The 1sσ level of NH⁷⁺ at R = 0.6 bohr

An electron in ℝ³ has H = −½Δ − 7/r_A − 1/r_B in atomic units, with A and B fixed 0.6 apart. In ξ = (r_A+r_B)/0.6 and η = (r_B−r_A)/0.6, 1sσ has axial angular momentum m = 0, no node in ξ and no node in η. We enclose the 1sσ eigenvalue E.

Bounds are rounded outwards (lower ones down, upper ones up). Gaps and percentages come from the printed numbers, unless stated otherwise.

At R = 0 the level is the 1s state of charge 8, at −32. At large R, 1sσ becomes A's n = 1 parabolic state with n₁ = 0, n₂ = 0, at −49/2. The multipole series −49/2 − 1/R estimates −26.1667, without proof.

With E = −(50/9)p², 2r_Ar_B(H−E) splits into
X = −∂(ξ²−1)∂ + p²(ξ²−1) − 4.8ξ on ξ > 1 and Y = −∂(1−η²)∂ + p²(1−η²) − 3.6η on |η| < 1.
Let α be X's lowest eigenvalue, and β Y's lowest. Both grow with p, and they cancel at the p of 1sσ. So any p and λ with α ≥ λ ≥ −β prove E ≥ −(50/9)p², and the reverse inequalities prove the reverse.

For a lower bound take p = 2.18 and λ = −0.55, and put ν = 4.8/2p = 120/109 and x = 4.36(ξ−1). Expand in Laguerre functions, f = e^(−x/2) Σ cₖLₖ(x). X is the diagonal 8.72(k+1/2) − ν(ν−1) − 4.8, plus D†D with D = x d/dx + x/2 − 11/109. D†D is a sum of squares that link neighbouring k. Dropping the squares that reach k ≥ 2 can only lower X + 0.55. It leaves a diagonal tail ≥ 17.4 and this form, exact in the proof and rounded here:
−0.001102c₀² + 8.719c₁² + (0.1009c₀ + c₁)².
Gaussian elimination, here and below on the exact form, gives the pivots 0.00908 (c₀), 8.60 (c₁). Each negative one counts an eigenvalue under λ, and with no negative pivot, α ≥ −0.55.

On series Σ (2l+1)uₗPₗ(η) of Legendre polynomials, Y − 0.55 has the form Σ [(2l+1)(l²+l−4.15)uₗ² + 3.6(l+1)(uₗ−uₗ₊₁)² + 4.7524(l+1)(l+2)(uₗ−uₗ₊₂)²/(2l+3)]. Dropping the squares that reach l ≥ 6 leaves a tail ≥ 37.85 and this symmetric 6×6 band matrix:
l | diagonal | to l+1 | to l+2 | pivot
0 | 2.618 | −3.6 | −3.168 | 2.62
1 | 10.05 | −7.2 | −5.703 | 5.10
2 | 38.57 | −10.8 | −8.147 | 8.56
3 | 96.41 | −14.4 | −10.56 | 24.4
4 | 183.2 | −18 | – | 119
5 | 312.9 | – | – | 299
With no negative pivot, β ≥ 0.55 and E ≥ −(50/9)(2.18)² ≥ −26.41.

For an upper bound keep every square, but set the coefficients with k ≥ 2 or l ≥ 6 to zero, which can only raise α and β. At p = 2.16, λ = −0.57 and ν = 10/9, X + 0.57 gives
−0.03346c₀² + 8.607c₁² + (0.1111c₀ + c₁)² + (−0.8889c₁)²,
which is about −0.021 at (c₀, c₁) = (1, 0), so α < −0.57. Y − 0.57 gives Σ [(2l+1)(l²+l−4.17)uₗ² + 3.6(l+1)(uₗ−uₗ₊₁)² + 4.6656(l+1)(l+2)(uₗ−uₗ₊₂)²/(2l+3)], which is about −1.1 at (u₀, u₁, u₂, u₃, u₄, u₅) = (19, 10, 4, 1, 0, 0). So β < 0.57 and E < −25.92.

Keeping N Laguerre and L Legendre terms, and tuning p, gives these bounds on E. The spreads are the distances between the two bounds on α, and on β, at the true p.
N | L | α spread | β spread | lower | upper | gap/(−E) | time
0 | 0 | – | – | −92.5 | none | – | 5 ms
2 | 2 | 9×10⁻⁵ | 4 | −64.3 | −22.2 | 161% | 6 ms
2 | 4 | 9×10⁻⁵ | 0.2 | −27.7 | −26.0 | 6.5% | 6 ms
2 | 6 | 9×10⁻⁵ | 0.001 | −26.1804 | −26.1730 | 0.028% | 6 ms
2 | 8 | 9×10⁻⁵ | 1×10⁻⁶ | −26.17377 | −26.17323 | 0.0021% | 6 ms
3 | 8 | 2×10⁻⁶ | 1×10⁻⁶ | −26.173337 | −26.173315 | 8.4×10⁻⁵% | 6 ms
4 | 10 | 1×10⁻⁷ | 5×10⁻¹⁰ | −26.17331915 | −26.17331853 | 2.4×10⁻⁶% | 7 ms
The first row, with no squares, solves 2p + 2.4/p − 5.76/p² = 8.4. With long cuts but one whole group of squares omitted, the bound is −50.9 without p²(1−η²) (94% too low), −33.9 without 3.6(1−η) (30% too low) and −26.232 without D†D (0.22% too low). The estimate −26.1667 was 0.025% too high.

Uncertified, the eigenfunctions of X and Y for 1sσ have ⟨ξ⟩ = 1.235, ⟨ξ²⟩ = 1.581, ⟨η⟩ = 0.756 and ⟨η²⟩ = 0.632. So ⟨1/r_A⟩ = (10/3)(1.235 + 0.756)/(1.581 − 0.632) = 6.99, ⟨1/r_B⟩ = (10/3)(1.235 − 0.756)/(1.581 − 0.632) = 1.68. Their unrounded values give ⟨−½Δ⟩ = 24.5 and, by the virial theorem, dE/dR = 2.8.

Stretching NH⁷⁺ in 1sσ, cuts that reach a gap of 0.01% before rounding give:
R | p | N | L | E
0.3 | 1.1 | 2 | 6 | [−27.747, −27.745]
0.6 | 2.2 | 2 | 7 | [−26.175, −26.173]
1 | 3.6 | 2 | 8 | [−25.503, −25.500]
1.5 | 5.3 | 2 | 10 | [−25.168, −25.166]
2.5 | 8.8 | 2 | 12 | [−24.901, −24.899]
5 | 18 | 2 | 16 | [−24.702, −24.699]